Bose–Hubbard model on the stacked triangular lattice at filling 2

Each site of the infinite stacked triangular lattice (triangular layers directly above one another) holds any number of bosons, n = b†b. A site has 6 in-plane bonds and 2 interlayer bonds.
H = −Σ_in-plane K_ij − 0.1 Σ_interlayer K_ij + Σ u_i, with K_ij = b_i†b_j + h.c. and u = 20n(n − 1).
Bound e, the lowest energy per site at mean density ⟨n⟩ = 2.

Bounds and percentage ranges are rounded outwards (lower ends down, upper ends up). Gaps and other percentages come from the printed numbers.

Anderson's bound writes H as a sum of overlapping cluster Hamiltonians h, each at least its lowest level. A chemical potential handles the density: replacing u by v = u − 45n shifts e by −90. Each h conserves N = Σ n, so small N can be diagonalized (levels at or near the minimum are rounded down, to certified floors). For the tail of large N, h is bounded by a sum of one-site floors, since ±K_ij ≤ n_i + n_j.
An in-plane bond has h = −K₁₂ + (5/31)(v₁ + v₂). On |2, 2⟩, |3, 1⟩, |4, 0⟩ (symmetrized) it is [−500/31, −2√3, 0; −2√3, −300/31, −2; 0, −2, 300/31]. For N = 0…4 the lowest levels are 0, −8.258, −15.086, −17.521, −17.6604. For whole n the floor is (100/31)n² − (356/31)n ≥ 5n − 633/31 on each end, so h ≥ 5N − 1266/31, which is at least −15.8388 from N = 5 on.
An interlayer bond has 0.1 times the h of an in-plane bond.
So e ≥ 90 + 3 × (−17.6604) − 1.7661 ≥ 35.252.

For the star of bonds around a site, let h be 0.55u − 31.2n at the centre, plus the mean of 0.41u − 20.8n − 3K over its 6 in-plane neighbours, plus the mean of 0.04u − 1.8n − 0.1K over its 2 interlayer neighbours. For N = 0…21 the lowest levels are 0, −31.254, −40.89, −44.977, −48.854, −52.545, −56.051, −59.351, −62.376, −64.073, −65.405, −66.457, −67.38, −68.266, −69.013, −69.475, −69.638, −69.735, −69.7391, −69.109, −68.409, −67.569, and none is below −66.347 from there to N = 26. For whole n the floor is 11n² − 45.3n ≥ 2n − 50.6 on the centre, (41/30)n² − (16/3)n ≥ 2n − 9.7 on each of 6 tips and 0.4n² − 1.35n ≥ 2n − 7 on each of 2 tips, so h ≥ 2N − 122.8, which is at least −68.8 from N = 27 on. The stars add up to H with u replaced by u − 53.8n, so e ≥ 107.6 − 69.7391 ≥ 37.860.

Trial states bound e from above. The best Gutzwiller product of one-site states that was found has probabilities P(0), P(1), … ≈ 0.001, 0.100, 0.799, 0.098, 0.002, <0.001, … with |⟨b⟩| = 0.92. From its unrounded amplitudes, on-site energy 44.1383 and hopping −5.2251 give e ≤ 38.914. Products of clusters of 2 sites, holding 1/6 of the in-plane bonds, give 38.863. Those of 3 sites, holding 1/3 of the in-plane bonds, give 38.801. Those of 4 sites, holding 5/12 of the in-plane bonds, give 38.768.

In the table, a cluster's bonds first have equal weights within a class, each with its share of its ends. Then each u, n and bond gets its own weight. The chemical potential is optimized for every entry. Sectors up to the listed N (lower for a row's smaller clusters) are certified one by one, on symmetric states, which hold the lowest level by Perron–Frobenius. An asterisk means that the tail's floor is reached, so a higher N could do better. Gaps from the reweighted bounds to 38.768 are relative to T = 5.21, the size of the hopping energy in the cluster product.
clusters | sites | N ≤ | states in the largest sector | e ≥ (equal) | e ≥ (reweighted) | gap | seconds
bonds | 2, 2 | 24 | 13 | 35.253 | 35.253 | 67% | 0.1
triangles + interlayer bonds | 3, 2 | 9 | 12 | 36.465 | 36.465 | 44% | 0.06
two triangles on one bond + interlayer bonds | 4, 2 | 12 | 140 | 36.969 | 37.038 | 33% | 0.2
stars | 9 | 25 | 57017 | 33.837* | 37.860* | 17% | 98

For the stars, leaving the weights of n or of u unoptimized gives 37.647 or 36.908. With all weights free, also making equivalent sites agree on every P(n) up to n = 5 gives 37.913. Thus 37.913 ≤ e ≤ 38.768, and the Gutzwiller bound is too high by 2.8% to 20% of T.

With the hopping scaled by s, using reweighted two triangles on one bond + interlayer bonds:
s | e ≥ | Gutzwiller e ≤ | its largest |⟨b⟩|
1/4 | 39.857 | 40.000 | 0
1/2 | 39.358 | 40.000 | 0
3/4 | 38.419 | 39.887 | 0.59
5/4 | 35.294 | 37.395 | 1.05
3/2 | 33.287 | 35.573 | 1.12
2 | 28.775 | 31.404 | 1.19
As e is concave in s, the true hopping energy at s = 1 is at least (28.775 − 38.768)/1 = −9.993 and at most (38.768 − 39.857)/0.75 = −1.452.